Delsarte–Yudin bounds for 50 particles on the sphere S² with the attractive–repulsive power law r³ − 5r

N = 50 classical particles lie on the unit sphere in ℝ³, and r is the chord between two. The energy E sums r³ − 5r over all 1225 pairs, and E₀ is its minimum. Particles may coincide.

Bounds are rounded outwards (lower ones down, upper ones up). Gaps and the slack on the trial come from the printed bounds, and shares of the slack are rounded so that they add up.

Write r³ − 5r as f(t), with t = x·y = 1 − r²/2. The zonal polynomials of S² are P₁ = t, P₂ = (3t² − 1)/2, P₃ = (5t³ − 3t)/2, P₄ = (35t⁴ − 30t² + 3)/8, P₅ = (63t⁵ − 70t³ + 15t)/8, … By the addition theorem, each structure factor S_k = 1 + (1/25) Σ_pairs P_k(t) is a sum of squares. For h = Σ c_k P_k,
E = 1250 c₀ − 25 h(1) + Σ_pairs (f − h) + 25 Σ_(k≥1) c_k S_k,
so E₀ ≥ 1250 c₀ − 25 h(1) if h ≤ f and c₁, c₂, … ≥ 0. Numerically f = −3.47 − 0.114 P₁ + 1.71 P₂ + 0.541 P₃ + 0.289 P₄ + 0.183 P₅ + 0.127 P₆ + … The negative P₁ term rules out h = f.

Linear programs find h, and interval arithmetic proves h ≤ f. The dual optimum (uncertified) gives a particle w partners at each contact point t, and its first negative S_k shows the least degree worth trying next.
degree | t (w) with w ≥ 0.01 | f(t) | lower bound | next S_k ≤ −0.002 (k ≤ 30) | seconds
1 | 0.167 (49) | −4.303 | −5272 | S₂ = −21 | 0.01
2 | 0.565 (49) | −3.852 | −4718 | S₃ = −18 | 0.04
3 | −0.261 (17.9), 0.681 (31.1) | −3.935, −3.484 | −4469 | S₄ = −9.7 | 0.05
4 | −0.01 (21.7), 0.758 (27.3) | −4.235, −3.142 | −4443.2 | S₅ = −11 | 0.04
5 | −0.48 (7.4), 0.223 (22.3), 0.816 (19.3) | −3.51, −4.296, −2.81 | −4400.7 | S₆ = −5.2 | 0.06
7 | −0.263 (12), 0.429 (23.3), 0.879 (13.6) | −3.932, −4.123, −2.341 | −4384.5 | S₈ = −12 | 0.06
9 | −0.407 (7.2), 0.118 (13.9), 0.582 (17.8), 0.905 (10.1) | −3.667, −4.298, −3.807, −2.097 | −4378.8 | S₁₀ = −7.2 | 0.05
12 | −0.624 (2), −0.341 (5.4), 0.027 (9.6), 0.409 (13.4), 0.726 (11.8), 0.928 (6.7) | −3.157, −3.796, −4.26, −4.151, −3.296, −1.843 | −4375.1 | S₁₃ = −2.8 | 0.09
30 | −0.646 (1.5), …, 0.578 (7.5), 0.742 (4.5), 0.817 (4.9), 0.938 (5.2) | −3.099, …, −3.818, −3.221, −2.803, −1.717 | −4374.5 | – | 0.1

The best of 300 descents has, numerically, the point group Cs and 28 kinds of site, with t from −0.969 to 0.948. Its S_k start 13, 0.061, 0.21, 0.035, 0.042, 0.050. Its verified energy gives −4374.5 ≤ E₀ ≤ −4352.6. Random positions average −4246.7, so the correlation energy (the amount that the upper bound saves) is 105.9. Relative to the correlation energy, the gap is 868% at degree 1, 345% at 2, 110% at 3, 86% at 4, 45% at 5, 30% at 7, 25% at 9, 21% at 12 and 21% at 30.

A short certificate is exactly
h = −3.5136 + 1.526 P₂ + 0.722 P₃ + 0.084 P₄ + 0.309 P₅ + 0.123 P₇ + 0.025 P₈ + 0.026 P₉ + 0.029 P₁₀ + 0.012 P₁₂,
with h ≤ f proved on 27 subintervals. It has h(1) = −0.6576 against f(1) = 0, so E₀ ≥ −4375.6. Its slack on the trial is 23.0. From unrounded values, the S_k supply 29.2% of that, including S₂ (10.1%) and S₃ (16.7%). The table shares out the rest, assigning the trial's pairs to the nearest local minimum of f − h.
t | P₂, P₃, P₄, P₅, P₇, P₈, P₉, P₁₀, P₁₂ | f | h | pairs | share of slack
−0.625 | 0.086, 0.327, −0.422, 0.213, −0.308, 0.266, −0.041, −0.191, −0.143 | −3.1549 | −3.1553 | 158 | 66.7%
−0.313 | −0.353, 0.393, 0.05, −0.342, 0.203, −0.255, −0.03, 0.247, −0.154 | −3.8471 | −3.8471 | 122 | 0.1%
−0.024 | −0.499, 0.036, 0.373, −0.045, 0.052, 0.268, −0.059, −0.238, 0.216 | −4.2246 | −4.2246 | 239 | 0.4%
0.432 | −0.22, −0.446, −0.172, 0.223, 0.066, −0.227, −0.244, 0.004, 0.182 | −4.1184 | −4.1189 | 319 | 1.3%
0.723 | 0.284, −0.14, −0.39, −0.396, 0.071, 0.271, 0.307, 0.178, −0.21 | −3.3092 | −3.3097 | 243 | 1.2%
0.928 | 0.792, 0.606, 0.39, 0.167, −0.214, −0.336, −0.399, −0.401, −0.251 | −1.8427 | −1.8432 | 144 | 1.1%

The same h gives E₀ ≥ −1.7568N² + 0.3288N for every N.
N | lower | upper
48 | −4031.9 | −4010.7
49 | −4202.0 | −4179.9
50 | −4375.6 | −4352.6
51 | −4552.7 | −4528.8
52 | −4733.3 | −4708.4